Choosing operators to bound an ionization energy: 3 electrons in 5 orbitals of BeAl²⁺ at 3.25 Å

BeAl²⁺, with its nuclei 3.25 Å apart along z. We keep 3 electrons in 5 localized ROHF/cc-pVDZ orbitals of the doublet, and freeze the other 12. Filled in the mean field: 1 = s(Al). Half filled: 2 = s(Be). Empty: 3 = px(Be), 4 = py(Be), 5 = pz(Al).

Let a_p and b_p remove an up and a down electron from orbital p, and E_pq = a_p†a_q + b_p†b_q. Then H = Σ h_pq E_pq + ½ Σ (pq|rs) (E_pq E_rs − δ_qr E_ps) is defined by these rounded integrals, with h_pq = h_qp and (pq|rs) = (qp|rs) = (rs|pq). Any others are set to zero. That can drop small repulsion integrals, apart from their mean field, which we add to h. With that and the rounding, this H is only a model of the active space. Energies are in millihartree.
h11 = −1375, h22 = −1173, h33 = −975, h44 = −975, h55 = −1063, h12 = −16, h15 = 56, h25 = 27
(11|11) = 365, (11|22) = 198, (11|33) = 168, (11|44) = 168, (11|55) = 322, (22|22) = 374, (22|33) = 353, (22|44) = 353, (22|55) = 184, (33|33) = 368, (33|44) = 329, (33|55) = 158, (44|44) = 368, (44|55) = 158, (55|55) = 323
(12|12) = 18, (13|13) = 2, (14|14) = 2, (15|15) = 66, (23|23) = 72, (24|24) = 72, (25|25) = 16, (34|34) = 19, (35|35) = 3, (45|45) = 3
(11|12) = −25, (11|15) = −23, (11|25) = −21, (22|12) = 41, (22|15) = −26, (22|25) = 42, (33|12) = 38, (33|15) = −23, (33|25) = 42, (44|12) = 38, (44|15) = −23, (44|25) = 42, (55|12) = −23, (55|15) = 8, (55|25) = −26
(12|15) = −15, (12|25) = 13, (13|23) = 11, (13|35) = 2, (14|24) = 11, (14|45) = 2, (15|25) = −12, (23|35) = 14, (24|45) = 14

Let E₁ be the lowest energy of this finite-basis H for 3 electrons with total spin 1/2 (sector 1), and E₂ that for 2 electrons with total spin 0 (sector 2), in the same orbitals. To bound E₂ − E₁ we need both energies from both sides. ⟨H⟩ is linear in the moments γ_pq = ⟨E_pq⟩ and Γ(pq|rs) = ⟨E_pq E_rs⟩ − δ_qr γ_ps, the spin-free one- and two-electron reduced density matrices (RDMs). As H is real, we can take the state to be real, with γ_pq = γ_qp and Γ(pq|rs) = Γ(rs|pq) = Γ(qp|sr). Minimizing ⟨H⟩ over all values of the moments that meet a chosen set of necessary conditions is a semidefinite program, and gives a lower bound (the variational 2-RDM method, or bootstrap).

Our operators are the excitations E_pq, the triplet excitations M_pq = √6 b_p†a_q, the singlet pairs S_pq = b_q a_p + b_p a_q, the triplet pairs T_pq = √6 a_q a_p, the hole pairs S† and T†, and c_p = √2 a_p and c†. The square roots only clear fractions. Averaging a state over all directions of its spin leaves γ and Γ unchanged, so we always do so, for trial states too. Then γ and Γ determine the averages of our operators' products. Normal ordering gives
⟨E_pq†E_rs⟩ = δ_pr γ_qs + Γ(qp|rs)
⟨M_pq†M_rs⟩ = 3δ_pr γ_qs − Γ(qp|rs) − 2Γ(qs|rp)
⟨S_pq†S_rs⟩ = Γ(pr|qs) + Γ(ps|qr)
⟨T_pq†T_rs⟩ = Γ(pr|qs) − Γ(ps|qr)
For holes, add 2δ_pq w_rs + 2δ_rs w_pq − δ_ps w_rq − δ_rq w_ps to each Γ(pq|rs), where w = δ − γ.

The N-representability conditions that we impose are:
- Sum rules, two for the number of electrons and one for the total spin: in sector 1, Σ γ_pp = 3, Σ_r Γ(pq|rr) = 2γ_pq and Σ Γ(pq|qp) = 0, and in sector 2, Σ γ_pp = 2, Σ_r Γ(pq|rr) = γ_pq and Σ_r Γ(pr|rq) = γ_pq.
- Box bounds: 0 ≤ γ_pp ≤ 2, 0 ≤ Γ(pp|qq) ≤ 4, and any other γ is within ±1 and Γ within ±2.
- ⟨A†A⟩ ≥ 0 for each single operator A above.
- The square O†O has ⟨O†O⟩ ≥ 0 for every real combination O of the operators in a chosen basis, so that their moment matrix ⟨A†B⟩ is positive semidefinite. It has a block for each type of operator, and the constant 1 counts as type E. Complete blocks give the P (S, T), Q (S†, T†) and G (E, M) conditions. With only two electrons, as in sector 2, P alone would already be exact.

This H is small enough to diagonalize, so we do that first. To make a trial state for each sector, we take the main kets of its exact lowest state, and optimize and round their amplitudes. Each trial state, which we don't normalize, gives an upper bound. In its kets, pq creates the singlet pair a_p†b_q† + a_q†b_p†, pp creates a_p†b_p†, and a lone p creates a_p†.
ψ₁ = 200|11 2⟩ − 25|55 2⟩ − 14|12 5⟩ − 8|22 5⟩ − 7|22 1⟩ − 6|55 1⟩ − 5|15 2⟩ − 4|11 5⟩ + 4|33 1⟩ + 4|44 1⟩
Its energy is U₁ ≈ −3190.908, and its correlation energy, counted from its first ket, is 10.9. The orbitals hold 1.96, 1.00, 0.00, 0.00 and 0.04 electrons.

ψ₂ = 200|11⟩ + 85|12⟩ − 16|22⟩ − 15|55⟩ − 12|15⟩ − |33⟩ − |44⟩
Its energy is U₂ ≈ −2430.160. The orbitals hold 1.72, 0.27, 0.00, 0.00 and 0.01 electrons. We also solve each sector with complete blocks beforehand, and use those bounds and the exact energies to decide when to stop.

Each sector's gap is its U minus its lower bound, a gain is a rise of that bound, and the window on E₂ − E₁ is the sum of the two gaps. We use one basis for both sectors. We start with the operators that come nearest to annihilating ψ₁:
Block E: all but the constant, E11, E21, E22, E31, E32, E41, E42, E51 and E52
Block M: all but M21, M22, M31, M32, M41, M42, M51 and M52
Block S: all but S11, S12, S25 and S55
Block S†: S11†, S12†, S13†, S14†, S15†, S22†
Block T: all but T12 and T25
Block T†: T12†, T13†, T14†, T15†
Block c: c3, c4, c5
Block c†: c1†
The bounds are then −3648 and −2859.

At each step we look for single operators or groups of up to three that would rule out either sector's minimizer, and shortlist them by cheap estimates that use the trial states. We try each candidate by solving both sectors again, and keep the one that narrows the window most per operator. Those that we show or work through are picked afterwards: the winner, the best for each sector alone, and a sample that favours the better ones. We give each with the lowest eigenvalue that its block would have at each sector's minimizer. It can gain only where that is negative. Choices are made before rounding, and ties or very near ties are broken arbitrarily. Gains, losses and computed bounds follow from the rounded gaps, so a very small gain or loss shows as zero. Moments, matrix entries, weights and other diagnostics are each rounded from unrounded values, so they can disagree in the last digits, or show as zero when small. Numbers are computed in floating point unless they are called proved. Proved bounds are rounded outwards, and their differences come from the printed numbers. By the minimizer we mean the optimal moments, taken near their analytic centre if they aren't unique.

The dual solution is a certificate: it writes ⟨H⟩ as the bound plus nonnegative terms, such as weighted squares. A term's slack is its value in ψ, so the slacks add up to the gap and show where the bound, or ψ, falls short. In a tight certificate, an operator's square can therefore have a large weight only if the operator nearly annihilates ψ. A certificate's split into squares isn't unique, so squares that we quote in different places can come from different splits.

Step 1. The gaps are 457 and 429. We try 22 candidates, and show 9.
Sector 1. The off-diagonal moments that lower the minimizer's energy most, relative to ψ₁, are Γ(22|25) = −1.51 (−0.01 in ψ₁; coefficient 84 in ⟨H⟩, counting every term with this moment), Γ(15|15) = −2 (−0.24 in ψ₁; coefficient 66 in ⟨H⟩), γ15 = −1 (0.02 in ψ₁; coefficient 112 in ⟨H⟩) and Γ(12|15) = 2 (0.04 in ψ₁; coefficient −30 in ⟨H⟩).
Sector 2. Terms with most slack, taking at most one from each block: 66(2 + Γ(15|15)) has 125; 66(1 + γ15) has 61.
Sector 2. Off the diagonal, the energy is lowered most by Γ(15|15) = −2 (−0.11 in ψ₂; coefficient 66 in ⟨H⟩), γ15 = −1 (−0.08 in ψ₂; coefficient 112 in ⟨H⟩) and Γ(12|15) = 2 (0.00 in ψ₂; coefficient −30 in ⟨H⟩).
The minimizer in sector 2 has Γ(11|15) = −1.03 (−0.09 in ψ₂; coefficient −46 in ⟨H⟩), γ15 = −1 (−0.08 in ψ₂; coefficient 112 in ⟨H⟩), γ11 = 1.68, γ55 = 0.01, Γ(11|11) = 1.38 and Γ(15|51) = 0.00. For O = E15 + 0.5 E11,
⟨O†O⟩ = [γ55 + Γ(15|51)] + 0.25[γ11 + Γ(11|11)] + [γ15 + Γ(11|15)] = 0.01 + 0.77 − 2.03 = −1.25, against 0.64 in ψ₂.
add | eigenvalue in sector 1 | in sector 2 | gain in sector 1 | in sector 2
1 | −0.51 | −0.69 | 4 | 47
E11 | −1.6 | −1.2 | 13 | 57
E11, E51, E52 | −5.2 | −4.5 | 288 | 303
E51 | −3.4 | −2.8 | 196 | 244
M41 | −8.1 | −6.8 | 57 | 91
M51 | −9.0 | −8.9 | 187 | 270
S12 | −5.4 | −5.4 | 87 | 88
S25† | −3.9 | −3.4 | 74 | 86
S33†, S44† | −6.0 | −6.1 | 91 | 90
We keep M51, which moves an electron from s(Al) to pz(Al) and flips its spin. The new certificate in sector 2 has M51 in the square of M55 − 0.97 M15 + 0.51 M51 + 0.44 M12 + …, with weight 22, and its cross terms with M51 supply all of the coefficient 66 of Γ(15|15) in ⟨H⟩.

Step 2. The gaps are 269.5 and 158.8. We try 21 candidates, and show 9.
Sector 2. Slack in each block or other part of the certificate, leaving out any that rounds to zero: box bounds 128, M 22, S 2, S† 7.
Sector 2. Terms with most slack: 22(2 + Γ(13|23)) has 44; 22(2 + Γ(14|24)) has 44; 16(2 + Γ(25|25)) has 32.
The minimizer in sector 1 has Γ(25|25) = −2 (0.00 in ψ₁; coefficient 16 in ⟨H⟩), Γ(22|22) = 0.03 and Γ(55|55) = 0.14. For O = S22 + S55,
⟨O†O⟩ = 2Γ(22|22) + 2Γ(55|55) + 4Γ(25|25) = 0.06 + 0.28 − 8.00 = −7.66, against 0.08 in ψ₁.
add | eigenvalue 1 | eigenvalue 2 | gain 1 | gain 2
E21, E22, E52 | −4.2 | −1.7 | 133.3 | 32.4
M31 | −7.6 | −6.5 | 43.2 | 47.1
M32 | −5.1 | −5.5 | 41.8 | 43.9
M41 | −7.6 | −6.5 | 43.2 | 47.1
S12 | −5.4 | −5.5 | 86.4 | 95.2
S25 | −2.9 | −0.29 | 80.9 | 8.6
S55 | −4.0 | −4.0 | 65.2 | 32.0
S55† | −3.7 | −1.9 | 58.8 | 33.0
T12, T25 | −2.6 | 0 | 44.5 | 0.0
We keep S12, which takes a singlet pair from s(Al) and s(Be). To see why S22 and S12 go together, note that S22|22⟩ = S12|12⟩. These kets have amplitudes −16 and 85 in ψ₂, so they cancel in S22 + 0.19 S12. Its square averages to less than 0.00001 in ψ₂, against 0.019 for S22 alone. The new certificate in sector 2 has S12 in the square of S22 + 0.33 S12 + 0.26 S33 + 0.26 S44 + …, with weight 64, and its cross terms with S12 supply all of the coefficient 22 of Γ(13|23) in ⟨H⟩.

Step 3. The gaps are 183.1 and 63.6. We try 23 candidates, and show 9.
Sector 1. Terms with most slack: the square of M51 − 0.59 M15 + 0.51 M12 + 0.31 M25 + … with weight 15 has 73; 26(2 + Γ(12|25)) has 49.
Sector 1. Off the diagonal, the energy is lowered most by Γ(22|25) = −1.48 (−0.01 in ψ₁; coefficient 84 in ⟨H⟩), Γ(15|22) = 0.99 (0.02 in ψ₁; coefficient −52 in ⟨H⟩), Γ(11|12) = 1.01 (0.04 in ψ₁; coefficient −50 in ⟨H⟩) and Γ(12|25) = −2 (−0.12 in ψ₁; coefficient 26 in ⟨H⟩).
The minimizer in sector 1 has Γ(22|25) = −1.48 (−0.01 in ψ₁; coefficient 84 in ⟨H⟩), Γ(25|25) = −2 (0.00 in ψ₁; coefficient 16 in ⟨H⟩), γ22 = 0.73, γ25 = −0.44, γ55 = 0.81, Γ(22|22) = 0.07 and Γ(25|52) = −0.30. For O = E25 + 0.9 E22 + 0.9 E52,
⟨O†O⟩ = [γ55 + Γ(25|52)] + 0.81[γ22 + Γ(22|22)] + 0.81[γ22 + Γ(25|52)] + 1.8[γ25 + Γ(22|25)] + 1.8Γ(25|25) + 1.62Γ(22|25) = 0.51 + 0.65 + 0.35 − 3.46 − 3.60 − 2.40 = −7.95, against 1.6 in ψ₁.
add | eigenvalue 1 | eigenvalue 2 | gain 1 | gain 2
E21 | −1.6 | 0 | 65.9 | 0.0
E22, E52 | −3.6 | −1.8 | 131.4 | 31.9
E31 | −1.4 | −1.4 | 2.9 | 3.9
M21 | −1.9 | −0.79 | 10.8 | 17.5
S25 | −3.0 | −0.21 | 111.0 | 9.1
S55 | −4.0 | −4.0 | 64.9 | 33.4
S25† | −1.8 | −0.18 | 53.8 | 7.2
S55† | −3.6 | −1.7 | 57.5 | 32.0
T12, T25 | −2.4 | 0 | 45.0 | 0.0
We keep S25, which takes a singlet pair from s(Be) and pz(Al).

Step 4. The gaps are 72.1 and 54.5. We try 19 candidates, and show 7.
Sector 2. Terms with most slack: 16(2 + Γ(25|25)) has 32; the square of M15 − 0.79 M55 − 0.6 M25 − 0.3 M12 + … with weight 40 has 11.
Sector 2. Off the diagonal, the energy is lowered most by Γ(25|25) = −2 (0.01 in ψ₂; coefficient 16 in ⟨H⟩), γ15 = −0.19 (−0.08 in ψ₂; coefficient 112 in ⟨H⟩), Γ(15|15) = −0.24 (−0.11 in ψ₂; coefficient 66 in ⟨H⟩) and Γ(12|15) = 0.21 (0.00 in ψ₂; coefficient −30 in ⟨H⟩).
The minimizer in sector 1 has Γ(25|25) = −2 (0.00 in ψ₁; coefficient 16 in ⟨H⟩), Γ(22|22) = 0.18 and Γ(55|55) = 0. For O = S22 + S55,
⟨O†O⟩ = 2Γ(22|22) + 2Γ(55|55) + 4Γ(25|25) = 0.36 + 0.00 − 8.00 = −7.64, against 0.08 in ψ₁.
add | eigenvalue 1 | eigenvalue 2 | gain 1 | gain 2
E11 | −0.30 | −0.067 | 2.6 | 0.8
E31 | −1.4 | −1.3 | 3.8 | 4.0
E52 | −1.7 | −1.8 | 39.0 | 30.1
M52 | −5.2 | −5.8 | 39.0 | 34.8
S55 | −4.0 | −4.0 | 45.8 | 34.0
S33†, S44† | −4.1 | −3.9 | 8.2 | 7.3
S44† | −2.6 | −2.3 | 4.1 | 3.6
We keep S55, which takes a singlet pair from pz(Al).

Step 5. The gaps are 26.27 and 20.52. We try 18 candidates, and show 8.
Sector 1. Slack by part: box bounds 8.0, single operators 0.6, M 10.9, S 5.3, S† 1.5.
Sector 1. Off the diagonal, the energy is lowered most by Γ(11|12) = 0.30 (0.04 in ψ₁; coefficient −50 in ⟨H⟩), Γ(12|25) = −0.57 (−0.12 in ψ₁; coefficient 26 in ⟨H⟩), Γ(15|15) = −0.41 (−0.24 in ψ₁; coefficient 66 in ⟨H⟩) and γ25 = −0.23 (−0.03 in ψ₁; coefficient 54 in ⟨H⟩).
The minimizer in sector 1 has Γ(13|13) = −2 (0.00 in ψ₁; coefficient 2 in ⟨H⟩), Γ(11|11) = 1.57 and Γ(33|33) = 0.01. For O = S33 + 0.7 S11,
⟨O†O⟩ = 2Γ(33|33) + 0.98Γ(11|11) + 2.8Γ(13|13) = 0.02 + 1.54 − 5.60 = −4.04, against 1.9 in ψ₁.
add | eigenvalue 1 | eigenvalue 2 | gain 1 | gain 2
1 | −0.0057 | −0.0032 | 0.03 | 0.00
E11 | −0.0067 | −0.064 | 0.03 | 0.74
E51 | −0.083 | 0 | 1.78 | 0.00
S11 | −4.4 | −4.6 | 19.02 | 20.51
S25† | −0.48 | −0.15 | 8.84 | 4.25
S33†, S44† | −4.0 | −3.9 | 8.10 | 7.25
S55† | −0.18 | −0.0033 | 4.17 | 0.14
T12, T25 | −0.26 | 0 | 2.12 | 0.00
We keep S11, which takes a singlet pair from s(Al). The operator S11 − 2.9 S12 takes an electron from the combination of orbitals φ1 − 2.9φ2 (where φ_p is orbital p), which holds only 0.08 electrons. So its square averages to only 0.16 in ψ₂, against 2.9 for S11 alone. The new certificate in sector 2 has S11 in the square of S12 − 0.73 S15 − 0.72 S55 − 0.54 S11 + …, with weight 38, and its cross terms with S11 supply 59 of the coefficient 66 of Γ(15|15) in ⟨H⟩.

Step 6. The gaps are 7.25 and 0.007. We try 15 candidates, and show 8.
Sector 1. Terms with most slack: the square of S25 − 0.68 S55 + 0.52 S15 + 0.29 S12 + … with weight 40 has 2.5; the square of S11† − 0.9 S12† + 0.5 S15† + 0.14 S22† with weight 15 has 1.8; the square of M15 + 0.36 M25 − 0.17 M51 − 0.13 M11 + … with weight 31 has 1.1.
Sector 2. Slack by part: M 0.002, S 0.005.
Sector 2. Terms with most slack: the square of S15 + 0.86 S25 + 0.85 S33 + 0.85 S44 + … with weight 25 has 0.005; the square of M12 − 0.41 M55 + 0.18 M25 + 0.16 M11 + … with weight 14 has 0.001.
The minimizer in sector 1 has Γ(12|25) = −0.41 (−0.12 in ψ₁; coefficient 26 in ⟨H⟩), γ11 = 1.91, γ22 = 1.00, γ55 = 0.069, Γ(11|55) = 0.026, Γ(15|15) = −0.32, Γ(15|22) = 0.11, Γ(15|51) = −0.016 and Γ(22|22) = 0.01. For O = M15 − 0.2 M22 − 0.1 M51,
⟨O†O⟩ = [3γ55 − 2Γ(11|55) − Γ(15|51)] + 0.04[3γ22 − 3Γ(22|22)] + 0.01[3γ11 − 2Γ(11|55) − Γ(15|51)] + 0.36[2Γ(12|25) + Γ(15|22)] + 0.6Γ(15|15) = 0.171 + 0.119 + 0.057 − 0.256 − 0.192 = −0.101, against 0.062 in ψ₁.
add | eigenvalue 1 | eigenvalue 2 | gain 1 | gain 2
E41 | −0.000051 | 0 | 0.00 | 0.000
E51 | −0.0062 | 0 | 0.09 | 0.000
M21 | −0.055 | 0 | 0.78 | 0.000
M22 | −0.12 | 0 | 3.49 | 0.000
M52 | −0.00085 | 0 | 0.02 | 0.000
S25† | −0.14 | 0.010 | 3.03 | 0.000
S44† | −0.00032 | 0.014 | 0.01 | 0.000
S55† | −0.092 | 0.0035 | 2.70 | 0.000
We keep M22, which flips the spin in s(Be).

Step 7. The gaps are 3.76 and 0.007. We try 11 candidates, and show 6.
The minimizer in sector 1 has Γ(11|11) = 1.849 (1.95 in ψ₁), γ11 = 1.920, γ55 = 0.06, Γ(15|15) = −0.27 and Γ(55|55) = 0.05. For O = S11† + 0.1 S55†,
⟨O†O⟩ = [4 − 4γ11 + 2Γ(11|11)] + 0.01[4 − 4γ55 + 2Γ(55|55)] + 0.4Γ(15|15) = 0.018 + 0.039 − 0.108 = −0.051, against 0.0087 in ψ₁.
add | eigenvalue 1 | eigenvalue 2 | gain 1 | gain 2
E11, E22 | −0.029 | 0 | 0.60 | 0.000
E51 | −0.012 | 0 | 0.11 | 0.000
M52 | −0.0077 | 0 | 0.08 | 0.000
S33† | −0.00051 | 0.014 | 0.03 | 0.000
S44† | −0.00051 | 0.014 | 0.03 | 0.000
S55† | −0.074 | 0.0035 | 1.38 | 0.000
We keep S55†, which puts a singlet pair into pz(Al). Note that S11†|55 2⟩ = S55†|11 2⟩. These kets have amplitudes −25 and 200 in ψ₁, so they cancel in S11† + 0.12 S55†. Its square averages to 0.0064 in ψ₁, against 0.067 for S11† alone. The new certificate in sector 1 has S55† in the square of S11† + 0.79 S15† − 0.64 S12† + 0.14 S55† + …, with weight 19, and its cross terms with S55† supply 11 of the coefficient 66 of Γ(15|15) in ⟨H⟩.

Step 8. The gaps are 2.381 and 0.007. We try 16 candidates, and show 8.
The minimizer in sector 1 has Γ(11|11) = 1.91 (1.95 in ψ₁) and Γ(12|15) = 0.09 (0.04 in ψ₁; coefficient −30 in ⟨H⟩). For A = S11†, B = S25† and C = S55†,
⟨A†A⟩ = 4 − 4γ11 + 2Γ(11|11) = 0.072
⟨A†B⟩ = 2Γ(12|15) = 0.176, ⟨B†B⟩ = 2 − γ22 − γ55 + Γ(22|55) + Γ(25|52) = 0.99
⟨A†C⟩ = 2Γ(15|15) = −0.50, ⟨B†C⟩ = −2γ25 + 2Γ(25|55) = 0.11, ⟨C†C⟩ = 4 − 4γ55 + 2Γ(55|55) = 3.88
So O = A − 0.2B + 0.1C has ⟨O†O⟩ = −0.024, against 0.017 in ψ₁.
add | eigenvalue 1 | eigenvalue 2 | gain 1 | gain 2
E21, E51 | −0.024 | 0 | 0.316 | 0.000
E32 | −0.00062 | 0 | 0.000 | 0.000
E51 | −0.0016 | 0 | 0.010 | 0.000
E51, E52 | −0.022 | 0 | 0.163 | 0.000
M21 | −0.043 | 0 | 0.958 | 0.000
S25† | −0.070 | 0.0022 | 1.129 | 0.000
S44† | −0.00051 | 0.0035 | 0.029 | 0.000
T25 | −0.0018 | 0 | 0.008 | 0.000
We keep S25†, which puts a singlet pair into s(Be) and pz(Al). Note that S12†|12 5⟩ = 2 S25†|11 2⟩ and S12†|15 2⟩ = −S25†|11 2⟩. In ψ₁, |12 5⟩, |15 2⟩ and |11 2⟩ have amplitudes −14, −5 and 200, so they cancel in S12† + 0.12 S25†. Its square averages to 0.014 in ψ₁, against 0.030 for S12† alone. The new certificate in sector 1 has S25† in the square of S11† − 0.78 S12† − 0.22 S25† + 0.16 S22† + …, with weight 20, and its cross terms with S25† supply −17 of the coefficient −30 of Γ(12|15) in ⟨H⟩.

Step 9. The gaps are 1.252 and 0.007. We try 10 candidates, and show 6.
The minimizer in sector 1 has Γ(11|55) = 0.001 (0.010 in ψ₁) and Γ(15|51) = 0.001 (−0.008 in ψ₁; coefficient 66 in ⟨H⟩). For A = T15 and B = T12,
⟨A†A⟩ = Γ(11|55) − Γ(15|51) = 0
⟨A†B⟩ = Γ(11|25) − Γ(12|51) = −0.079, ⟨B†B⟩ = Γ(11|22) − Γ(12|21) = 2.92
So O = A + 0.03B has ⟨O†O⟩ = −0.0021, against 0.017 in ψ₁.
add | eigenvalue 1 | eigenvalue 2 | gain 1 | gain 2
E11, E21, E22 | −0.0039 | 0 | 0.180 | 0.000
M21 | −0.0079 | 0 | 0.164 | 0.000
M21, M52 | −0.012 | 0 | 0.403 | 0.000
S33† | −0.00040 | 0.0022 | 0.022 | 0.000
T12 | −0.0021 | 0 | 0.003 | 0.000
T25 | −0.0049 | 0 | 0.043 | 0.000
We keep M21 and M52.

With 10 operators added, the gaps are 0.849 and 0.007. We stop here, because little is left to gain in this way. Complete blocks would leave 0.370 and 0.007. This is what each of the earlier choices is now worth:
operators | loss in sector 1 if removed | in sector 2
M51 | 1.131 | 0.000
S12 | 87.4 | 88.0
S25 | 7.48 | 0.019
S55 | 3.37 | 1.382
S11 | 9.02 | 8.41
M22 | 1.038 | 0.000
S55† | 1.321 | 0.000
S25† | 0.346 | 0.000

The sum-of-squares certificate for the conditions that we chose, rounded to rational numbers and verified in exact arithmetic, proves E₁ ≥ −3191.757. These are some of its main squares:
weight | operator | slack
66 | M15 − 0.13 M51 − 0.09 M22 + 0.06 M33 + … | 0.14
40 | S22 + 0.61 S25 − 0.03 S12 + … | 0.02
34 | S22† + 0.76 S12† − 0.57 S15† + 0.12 S11† + … | 0.14
17 | S11† − 0.58 S12† − 0.15 S25† + 0.14 S55† + … | 0.08
Note that M15|55 2⟩ = −M51|11 2⟩. These kets have amplitudes −25 and 200 in ψ₁, so they cancel in M15 − 0.12 M51. Its square averages to 0.022 in ψ₁, against 0.11 for M15 alone.

The sum-of-squares certificate for the conditions that we chose, rounded to rational numbers and verified in exact arithmetic, proves E₂ ≥ −2430.167. These are some of its main squares:
weight | operator | slack
137 | S15 + 0.18 S55 − 0.17 S25 + 0.1 S11 + … | 0.001
107 | S55 + 0.12 S11 − 0.09 S12 + 0.07 S22 + … | 0.0003
19 | M55 + 0.35 M44 + 0.27 M22 + 0.22 M11 + … | 0.0003
13 | M25 + 0.29 M52 − 0.13 M51 + 0.09 M22 + … | 0.0002
Note that S15|15⟩ = S11|11⟩. These kets have amplitudes −12 and 200 in ψ₂, so they cancel in S15 + 0.06 S11. Its square averages to 0 in ψ₂, against 0.010 for S15 alone.

With the trial states, we have proved −3191.757 ≤ E₁ ≤ −3190.908 and −2430.167 ≤ E₂ ≤ −2430.160, and so 760.741 ≤ E₂ − E₁ ≤ 761.597. In particular, sector 1 is the lower. This holds for this rounded H, and is not a bound for the real molecule. Our earlier diagonalization gave E₂ − E₁ ≈ 760.783.